Barta bounds for the even (2,0) level of charges 2 and 1 in a plane at R = 6

An electron in ℝ² has H = −½Δ − 2/r_A − 1/r_B in atomic units, with A and B fixed 6 apart. With ξ = (r_A+r_B)/6 and η = (r_B−r_A)/6, the even (2,0) state is f(ξ)g(η), where f has 2 nodes and g has no node. We enclose its energy E without any integral.

Bounds are rounded outwards (lower ones down, upper ones up). Gaps come from the printed bounds.

For E = −(1/18)p², 2r_Ar_B(H−E) acts on fg as the sum of
X = −(ξ²−1)∂² − ξ∂ + p²(ξ²−1) − 18ξ and Y = −(1−η²)∂² + η∂ + p²(1−η²) − 6η.
X's third eigenvalue α and Y's lowest β grow with p and cancel at this level, so α + β ≥ 0 at some p proves E ≥ −(1/18)p². Barta's inequality, applied between the nodes, keeps them within the ranges of Xf/f and Yg/g for trial functions with the right numbers of nodes. These ratios have poles unless Xf and Yg vanish at the nodes.

From below, take p = 2.767, t = (ξ−1)/(ξ+1) in [0,1), and f = (ξ+1)^(2.753) e^(−2.767ξ)h(t). Then Xf/f has the term (5.534×3.253 − 18)ξ ≥ 0.002102, and the rest is −16.6116 − 6.2025t − [t(1−t)²h″ + (0.5 − 7.562t − 4.006t²)h′]/h. Put h = (t−0.0288)(t−0.2233)exp(∫v dt) with v ≈ 0.0076 + 0.0188t, which makes Xf vanish at 0.0288 and 0.2233. That makes the rest
2.9849 − 0.1631t + 0.3204t² − 0.0185t³ + 0.0004t⁴ − 0.0004t⁵,
whose turning and end values are 2.9849 at t = 0, 2.9638 at 0.26 and 3.1238 at 1. Adding the ξ term's 0.002102, α ≥ 2.965.
Put g = exp(∫v dη) with v = 3.198 − 0.145η. Then Yg/g = 7.6563 − 6η − 7.6563η² − (1−η²)(10.0822 − 0.9274η + 0.0210η²) + η(3.198 − 0.145η)
= −2.4259 − 1.8746η + 2.2599η² − 0.9274η³ + 0.0210η⁴,
whose turning and end values are 2.6570 at η = −1, −2.9455 at 0.79, −2.9448 at 0.90 and −2.9470 at 1. So β ≥ −2.947, α + β ≥ 0.018, and E ≥ −(1/18)(2.767)² ≥ −0.42535. Here and below, coefficients are shown rounded, but each step and value uses the exact ones.

From above, take p = 2.739, and f = (ξ+1)^(2.7858) e^(−2.739ξ)h(t). Then Xf/f has the term (5.478×3.2858 − 18)ξ ≤ −0.0003876, and the rest is −16.6535 − 6.3678t − [t(1−t)²h″ + (0.5 − 7.3844t − 4.0716t²)h′]/h. Put h = (t−0.02934)(t−0.2263)exp(∫v dt) with v ≈ 0.0158 − 0.0039t, which makes Xf vanish at 0.02934 and 0.2263. That makes the rest
2.5896 + 0.0275t − 0.0635t² + 0.0031t³ + 0.0002t⁴ − (1×10⁻⁵)t⁵,
whose turning and end values are 2.5896 at t = 0, 2.5926 at 0.22 and 2.5568 at 1. Adding the ξ term's −0.0003876, α ≤ 2.593.
Put g = exp(∫v dη) with v = 5.9135 − 2.6891η. Then Yg/g = 7.5021 − 6η − 7.5021η² − (1−η²)(32.2804 − 31.8040η + 7.2313η²) + η(5.9135 − 2.6891η)
= −24.7783 + 31.7175η + 14.8579η² − 31.8040η³ + 7.2313η⁴,
whose turning and end values are −2.6026 at η = −1, −32.8976 at −0.42, −2.6027 at 0.93 and −2.7756 at 1. So β ≤ −2.602, α + β ≤ −0.009, and E ≤ −(1/18)(2.739)² ≤ −0.4167.

At p = 2.767, α's floor 2.965 becomes −8.46 with the node 0.0288 at 0.0188, −134.64 with the node 0.0288 at 0.0388, −40.85 with the node 0.2233 at 0.2133 and 1.05 with the node 0.2233 at 0.2333. At p = 2.767, β's floor −2.947 becomes −6.15 without the coefficient 3.198 and −3.34 without the coefficient −0.145. Without (ξ+1)^(2.753), Xf/f would fall like −15.233ξ and give no bound.

Tuning p, the nodes and the polynomials in the two exponents, of the listed degrees in t and η, gives these bounds on E. It starts from a fit to the finite-difference results below. The slack is how far the floors lie under α and β at the true p.
degrees | lower | upper | gap/(−E) | slack under α, β | time
2, 0 | −0.498 | −0.254 | 57% | 3×10⁻⁶, 3 | 0.1 s
2, 1 | −0.426 | −0.362 | 15% | 3×10⁻⁶, 0.02 | 80 ms
3, 2 | −0.4248 | −0.4170 | 1.8% | <10⁻⁶, 0.003 | 0.1 s
3, 3 | −0.42467 | −0.42370 | 0.23% | <10⁻⁶, 0.0006 | 80 ms
4, 4 | −0.42466 | −0.42448 | 0.042% | <10⁻⁶, 0.0002 | 0.1 s
5, 6 | −0.424652 | −0.424640 | 0.0028% | <10⁻⁶, 3×10⁻⁵ | 0.2 s
6, 8 | −0.4246515 | −0.4246500 | 0.00035% | <10⁻⁶, 2×10⁻⁵ | 0.2 s

Finite differences, uncertified, give E ≈ −0.424651 and α = −β ≈ 2.945, with f vanishing at t ≈ 0.029 and 0.224. At degree 2, the best Yg/g touches its floor at 0.77 (weight 0.36) and 1.00 (weight 0.64), the weights being the Lagrange multipliers of the search for the highest floor. As a distribution these have ⟨η⟩ = 0.92 and ⟨η²⟩ = 0.85, against the true 0.92 and 0.85.